Ground state of a quantum tree with six Dirichlet ends

The wires are AB of length 1; BC, CD, DE, DF, EH, FG, HJ, CO, EO, GO of length 2; GI, BO, FO, HO of length 3. On each, the Hamiltonian is −d²/dx². At an end marked O, ψ = 0. At the vertices A to J, ψ is continuous and its outgoing slopes add up to zero. Bound the lowest level λ₁.

Bounds are rounded outwards (lower ones down, upper ones up), and the tabulated energies are rounded up. Gaps come from the printed bounds.

The total length is 33, and cutting AB, GI or HJ would isolate a part from O, so rearrangement onto an interval with one free end gives λ₁ ≥ π²/4356 ≥ 0.00226.

The torsion function w solves −w″ = 1. Its vertex values, named after the vertices, obey Σ(own − neighbour's)/ℓ = Σℓ/2, summed over a vertex's wires, of lengths ℓ:

2A − 2B = 1
−6A + 11B − 3C = 18
−B + 3C − D = 6
−C + 3D − E − F = 6
−D + 3E − H = 6
−3D + 8F − 3G = 21
−3F + 8G − 2I = 21
−3E + 8H − 3J = 21
−2G + 2I = 9
−H + J = 2

So (A, B, C, D, E, F, G, H, I, J) = (5459, 5193, 4931, 6408, 5197, 5904, 5612, 5991, 8006, 7055)/532.

wire | ℓ | w, with x from the first end | maximum | ∫w | ∫w²
AB | 1 | 5459/532 − x²/2 | 10.26 at A | 10.09 | 101.9
BC | 2 | 5193/532 + 401x/532 − x²/2 | 10.05 at x = 401/532 | 19.70 | 194.1
CD | 2 | 4931/532 + 363x/152 − x²/2 | 12.05 at D | 21.98 | 242.9
DE | 2 | 1602/133 − 21x/152 − x²/2 | 12.05 at D | 22.48 | 253.6
DF | 2 | 1602/133 + 10x/19 − x²/2 | 12.18 at x = 10/19 | 500/21 | 283.6
EH | 2 | 5197/532 + 929x/532 − x²/2 | 11.29 at x = 929/532 | 21.70 | 235.8
FG | 2 | 1476/133 + 193x/266 − x²/2 | 11.36 at x = 193/266 | 22.31 | 249.0
GI | 3 | 1403/133 + 3x − x²/2 | 15.0489 at I | 40.65 | 556.1
HJ | 2 | 5991/532 + 2x − x²/2 | 13.26 at J | 25.19 | 318.0
BO | 3 | 5193/532 − 933x/532 − x²/2 | 9.761 at B | 16.89 | 119.3
CO | 2 | 4931/532 − 3867x/1064 − x²/2 | 9.269 at C | 9.94 | 63.7
EO | 2 | 5197/532 − 4133x/1064 − x²/2 | 9.769 at E | 10.44 | 70.4
FO | 3 | 1476/133 − 585x/266 − x²/2 | 11.10 at F | 18.90 | 150.2
GO | 2 | 1403/133 − 1137x/266 − x²/2 | 10.55 at G | 11.22 | 81.5
HO | 3 | 5991/532 − 1199x/532 − x²/2 | 11.26 at H | 19.14 | 154.2

For a positive function, the least value of −w″/w is a lower bound (Barta), so λ₁ ≥ 1/max w ≥ 0.06645. As a trial state, w gives λ₁ ≤ ∫w/∫w² ≈ 294.4/3074, at most 0.09578.

Grounding one more vertex (ψ = 0 there) gives a lowest level of at most λ₂. The new torsion function peaks at 14.78 for A, 14.63 for B, 14.04 for C, 319/26 for D, 13.99 for E, 11.98 for F, 12.71 for G, 14.56 for H, 13.02 for I and 14.80 for J. With F grounded it has A = 467/52, B = 441/52, C = 371/52, D = 90/13, E = 397/52, G = 5, H = 519/52, I = 19/2, J = 623/52 and peaks at J, so Barta gives λ₂ ≥ 0.0834.

With more digits, the energy of w is 294.425/3074.24 ≈ 0.09577, and its variance is 33/3074.24 − 0.09577² ≈ 0.001562. Temple's inequality needs λ₂ above that energy, so 0.0834 is of no use with w. Each further step solves −v″ = w and replaces w by v. The table gives its energy and variance, and Temple's bound both with λ₂ ≥ 0.0834 and with λ₂ ≥ 0.126, which an exact count of levels proves.

step | upper | variance | lower, with 0.0834 | with 0.126 | smaller gap/upper | time so far
1 | 0.09578 | 0.001562 | no bound | 0.04409 | 54% | <1 ms
2 | 0.09385 | 4.9×10⁻⁵ | no bound | 0.09232 | 1.6% | 2 ms
3 | 0.09335 | 1.8×10⁻⁵ | no bound | 0.09279 | 0.60% | 4 ms
4 | 0.09314 | 7.9×10⁻⁶ | no bound | 0.09289 | 0.27% | 6 ms

With the bound on λ₂ at 1.35 times the last energy, this converges slowly. On a wire of length ℓ, a solution of energy k² is fixed by its end values, which allows an exact count. The number of levels below k² is Σ⌊kℓ/π⌋ plus the number of negative Gaussian pivots of the vertex matrix with diagonal Σ cot kℓ and off-diagonals −1/sin kℓ.

Here every kℓ is below π, so only the pivots count.

k | pivots, A to J | count
0.3048 | 3.18, 1.89, 2.68, 3.16, 3.33, 2.39, 2.36, 2.55, 0.079, 0.0027 | 0
0.3049 | 3.18, 1.89, 2.68, 3.16, 3.33, 2.39, 2.35, 2.55, 0.078, −0.0015 | 1

The count alone gives 0.092903 ≤ λ₁ ≤ 0.092965.